12 repelling beads joined by 11 springs into a tree

Classical beads a to l move in three dimensions. Each of the springs ab, bc, bi, bj, bk, bl, cd, cf, cg, ch, de has the energy r²/2, and each of the 66 pairs of beads adds −ln r, r being their distance. Springs can cross. Enclose the lowest energy E₀.

Bounds are rounded outwards (lower ones down, upper ones up), the best c down, and energies in other dimensions up. Unless stated otherwise, gaps come from the printed bounds.

For any w > 0, −ln r ≥ m(w) − wr²/2 with m = (1 + ln w)/2, and equality at w = 1/r². Giving each pair a weight w leaves Σ m(w) plus a quadratic form in the positions, with the matrix Ω = L − L(w), where L is the springs' graph Laplacian and L(w) that of the weights. So Ω ⪰ 0 proves E₀ ≥ Σ m(w).

Equal weights. The degrees are 1, 6, 5, 2, 1, 1, 1, 1, 1, 1, 1, 1, and det(λ − L) = λ(λ − 1)⁶(λ⁵ − 16λ⁴ + 83λ³ − 154λ² + 83λ − 12). Its lowest nonzero root, 0.233757, must cover the eigenvalue 12w of L(w), so w = 0.01947 (rounded down) and E₀ ≥ −96.99.

Paths. There are 11, 26, 24, 5 pairs at graph distances D = 1, 2, 3, 4. Try w = c/D². By Cauchy–Schwarz a pair's r² is at most D times the sum of r² along a shortest path, so it loads each spring there by c/D, shared equally among such paths. The loads, divided by c, are
bc: 1 + 9/2 + 21/3 + 5/4 = 13.75
cd: 1 + 5/2 + 9/3 + 5/4 = 7.75
ab bi bj bk bl: 1 + 5/2 + 4/3 + 1/4 = 5.0833
cf cg ch: 1 + 4/2 + 6/3 = 5
de: 1 + 1/2 + 4/3 + 5/4 = 4.0833
Loads up to 1 keep Ω ⪰ 0, so c ≈ 0.07273. The unrounded c gives m ≈ −0.8105, −1.5037, −1.9091, −2.1968 and E₀ ≥ −104.82. Testing Ω directly allows c = 0.1361, for −84.14.

Free weights. E is convex in the Gram matrix of the beads, so its minimum in 11 dimensions is easy to find, and its unrounded distances give the best w, here rounded down.
pairs | D | r | w | m | r in 3D
ab bi bj bk bl | 1 | 2.030 | 0.242 | −0.2094 | 1.96–2.22
bc | 1 | 4.772 | 0.0439 | −1.0629 | 4.81
cd | 1 | 3.105 | 0.103 | −0.6365 | 3.16
cf cg ch | 1 | 1.779 | 0.315 | −0.0776 | 1.73
de | 1 | 1.868 | 0.286 | −0.1259 | 1.88
ac ci cj ck cl | 2 | 6.045 | 0.0273 | −1.3004 | 5.82–7.04
ai aj ak al ij ik il jk jl kl | 2 | 2.783 | 0.129 | −0.5240 | 2.38–3.66
bd | 2 | 7.726 | 0.0167 | −1.5462 | 7.97
bf bg bh | 2 | 5.695 | 0.0308 | −1.2401 | 5.64
ce | 2 | 4.973 | 0.0404 | −1.1045 | 5.04
df dg dh | 2 | 3.180 | 0.0988 | −0.6573 | 3.04
fg fh gh | 2 | 2.716 | 0.135 | −0.5012 | 2.82
ad di dj dk dl | 3 | 8.901 | 0.0126 | −1.6870 | 8.87–10.20
af ag ah fi fj fk fl gi gj gk gl hi hj hk hl | 3 | 6.898 | 0.021 | −1.4316 | 6.13–7.79
be | 3 | 9.560 | 0.0109 | −1.7595 | 9.85
ef eg eh | 3 | 4.848 | 0.0425 | −1.0791 | 4.74
ae ei ej ek el | 4 | 10.699 | 0.00873 | −1.8705 | 10.72–12.07
Ω has the diagonal 0.13, 4.626, 3.731, 1.235, 0.492, 0.138, 0.138, 0.138, 0.13, 0.13, 0.13, 0.13, and exact elimination finds only the positive pivots 0.130, 0.219, 0.821, 0.798, 0.0008, 0.002, 0.002, 0.0007, 0.001, 0.0009, 0.0007. So E₀ ≥ −68.96. Weights of 14 digits (0.01 s) give −68.90, and with the best of 150 descents in 3D,
−68.90 ≤ E₀ ≤ −68.40.

Relative to the spring energy, which the virial theorem fixes at 33, the gap is 87% with equal weights, 110% with paths, 48% with the best c and 1.5% with free weights. The relaxed optimum spans 8 dimensions (numerically), with Σx² = 173, 4.32, 3.87, 3.87, 3.87, 3.87, 3.69, 3.69 along its principal axes. The trial has Σx² = 183, 10.7, 10.7. Of the gap, from unrounded values, 0.1% is the quadratic form Ω, and the tangents lose 99.9%, led by the rows of ai (59.4%), af (20.9%) and ac (6.3%). The best energies found in 1D (−59.25) and in 2D (−66.80) obey the same bound.